A one-dimensional cluster ABCD with contact forces

The real line holds one particle A of mass 5, one particle B of mass 5, one particle C of mass 1 and one particle D of mass 3. H = Σpᵢ²/2mᵢ + Σgᵢⱼδ(xᵢ − xⱼ) over six pairs (ħ = 1), where g(AB) = −2, g(AC) = −1, g(AD) = −4, g(BC) = −1, g(BD) = −1 and g(CD) = 1. Is ABCD stable, and where is the bottom E of its spectrum?

Decimal bounds, including those on the margin of stability, are rounded outwards (lower ones down, upper ones up). Percentages come from the printed bounds.

A pair of reduced mass μ has the cusp exp(−κ|x|), with κ = −μg: κ(AB) = 2 × 5/2 = 5, κ(AC) = 1 × 5/6 = 5/6, κ(AD) = 4 × 15/8 = 15/2, κ(BC) = 1 × 5/6 = 5/6, κ(BD) = 1 × 15/8 = 15/8 and κ(CD) = −1 × 3/4 = −3/4. So AB is bound at −½ × 5 × 2 = −5, AC is bound at −½ × 5/6 × 1 = −5/12, AD is bound at −½ × 15/2 × 4 = −15, BC is bound at −½ × 5/6 × 1 = −5/12 and BD is bound at −½ × 15/8 × 1 = −15/16.

Hall–Post: the internal kinetic energy is the sum of the pairs' relative ones with weights (mᵢ + mⱼ)/14, and each weight divides that pair's energy. Dropping the CD repulsion leaves E ≥ −5/(5/7) − (5/12)/(3/7) − 15/(4/7) − (5/12)/(3/7) − (15/16)/(4/7) = −21217/576 ≥ −36.8351.

Barta: E is at least the least Hψ/ψ of any positive ψ. The product ψ of the six cusps cancels every δ, and decays in each gap at the rate a = Σκ of the pairs spanning it. With vᵢ = −∂ᵢ ln ψ/mᵢ, the twelve orderings up to reflection have
ordering | a | v | Hψ/ψ = −Σ½mv² | probability, rounded to sum to 1
ABCD | 40/3, 265/24, 69/8 | −8/3, 11/24, 29/12, 23/8 | −9683/288 | 0.0100
ABDC | 40/3, 265/24, 11/12 | −8/3, 11/24, 27/8, 11/12 | −10313/288 | 0.0942
ACBD | 40/3, 151/12, 69/8 | −8/3, 3/4, 19/24, 23/8 | −9223/288 | 0.0088
ACDB | 40/3, 151/12, 185/24 | −8/3, 3/4, 13/8, 37/24 | −8053/288 | 0.0099
ADBC | 40/3, 167/24, 11/12 | −8/3, 17/8, 29/24, 11/12 | −8243/288 | 0.1495
ADCB | 40/3, 167/24, 185/24 | −8/3, 17/8, −3/4, 37/24 | −8863/288 | 0.0178
BACD | 185/24, 265/24, 69/8 | −37/24, −2/3, 29/12, 23/8 | −6443/288 | 0.0173
BADC | 185/24, 265/24, 11/12 | −37/24, −2/3, 27/8, 11/12 | −7073/288 | 0.1630
BCAD | 185/24, 167/24, 69/8 | −37/24, 3/4, −1/3, 23/8 | −5443/288 | 0.0275
BDAC | 185/24, 151/12, 11/12 | −37/24, −13/8, 7/3, 11/12 | −6893/288 | 0.1430
CABD | 11/12, 151/12, 69/8 | −11/12, −7/3, 19/24, 23/8 | −8063/288 | 0.1278
CBAD | 11/12, 167/24, 69/8 | −11/12, −29/24, −1/3, 23/8 | −4823/288 | 0.2312
The least value, in ABDC, proves E ≥ −10313/288 ≥ −35.8091. The probabilities go as 1/Πa, and averaging with their unrounded values gives E ≤ −24.8775.

The v need not be a gradient. Squaring ∂ᵢ + mᵢvᵢ proves E ≥ −max Σ½mv² whenever the separation speeds of two neighbours, before and after their exchange, add up to at least −2g: 4 for AB, 2 for AC, 8 for AD, 2 for BC, 2 for BD and −2 for CD. The optimum rounds to this, with v reversed and negated in mirror images.
ordering | v | Σ½mv²
ABCD | −2.31, 0.38, 2.43, 2.41 | 25.36585
ABDC | −2.3, 0.49, 2.74, 0.76 | 25.37545
ACBD | −2.37, 0.74, 0.69, 2.56 | 25.3367
ACDB | −2.54, 0.83, 1.4, 1.53 | 25.2657
ADBC | −2.55, 1.61, 1.36, 1.06 | 25.3302
ADCB | −2.42, 1.78, −0.79, 1.51 | 25.4059
BACD | −1.8, −0.49, 2.52, 2.99 | 25.2856
BADC | −1.71, −0.5, 3.37, 0.9 | 25.3756
BCAD | −1.74, 0.59, −0.42, 3.38 | 25.32065
BDAC | −1.54, −1.74, 2.39, 1.02 | 25.27085
CABD | −1.04, −2.15, 0.65, 2.85 | 25.33705
CBAD | −1.2, −1.53, −0.33, 3.51 | 25.32465
In CBAD, for instance, CB has −0.33 + 2.33 = 2 with BCAD, BA has 1.2 + 2.8 = 4 with CABD and AD has 3.84 + 4.16 = 8 with CBDA. Hence E ≥ −25.4059.

For an upper bound, let the rate in a gap depend freely on the two groups that it separates: a = 12.7 for A–BCD, 8.1 for B–ACD, 0.98 for C–ABD, 9.4 for D–ABC, 10.6 for AB–CD, 12.6 for AC–BD and 7.8 for AD–BC.
ordering | probability, rounded to sum to 1 | v | Σ½mv² | contacts Σga
ABCD | 0.0115 | −2.54, 0.42, 1.2, 47/15 | 32.02 | −25.4 − 10.6 + 9.4 = −26.6
ABDC | 0.1104 | −2.54, 0.42, 481/150, 0.98 | 32.47 | −25.4 − 10.6 + 0.98 = −35.02
ACBD | 0.0097 | −2.54, 0.1, 0.64, 47/15 | 31.88 | −12.7 − 12.6 − 9.4 = −34.7
ACDB | 0.0112 | −2.54, 0.1, 1.5, 1.62 | 26.07 | −12.7 + 12.6 − 8.1 = −8.2
ADBC | 0.1500 | −2.54, 49/30, 1.364, 0.98 | 25.26 | −50.8 − 7.8 − 0.98 = −59.58
ADCB | 0.0181 | −2.54, 49/30, −0.3, 1.62 | 26.74 | −50.8 + 7.8 − 8.1 = −51.1
BACD | 0.0180 | −1.62, −0.5, 1.2, 47/15 | 22.63 | −16.2 − 10.6 + 9.4 = −17.4
BADC | 0.1730 | −1.62, −0.5, 481/150, 0.98 | 23.09 | −16.2 − 42.4 + 0.98 = −57.62
BCAD | 0.0245 | −1.62, 0.3, −0.32, 47/15 | 21.59 | −8.1 − 7.8 − 37.6 = −53.5
BDAC | 0.1456 | −1.62, −1.5, 2.324, 0.98 | 23.92 | −8.1 − 50.4 − 0.98 = −59.48
CABD | 0.1254 | −0.98, −2.324, 0.64, 47/15 | 29.73 | −0.98 − 25.2 − 9.4 = −35.58
CBAD | 0.2026 | −0.98, −1.364, −0.32, 47/15 | 20.11 | −0.98 − 15.6 − 37.6 = −54.18
The unrounded entries give E ≤ −25.1064, and sums of 3, 8 and 24 such functions give −25.1350, −25.1831 and −25.2045 (1.0 s).

Against E ≤ −25.2045, relative gaps are 46% for Hall–Post, 42% for Barta and 0.52% for the unrounded v, whose bound is −25.3354 (20 ms). Dropping the CD repulsion lowers that to −26.422. Uncertified, the optimum's multipliers (and the trial state) give probability 0.176 (0.190) to CBAD, 0.172 (0.176) to BADC and 0.146 (0.148) to ADBC, the trial state's three likeliest orderings, while ⟨δ⟩ is 6.37 (6.29) for AB, 0.97 (0.94) for AC, 8.00 (7.97) for AD, 0.99 (0.96) for BC, 4.74 (4.84) for BD and 0.78 (0.81) for CD.

The same bound on the fragments gives thresholds of at least −24.7803 for C + ABD, −185/12 for AD + BC, at least −15.0062 for B + ACD, at least −6.5630 for D + ABC, −5 for AB + CD, −65/48 for AC + BD and at least −1.0667 for A + BCD. So ABCD is stable, by at least 0.4242, or about 1.7% of |E|.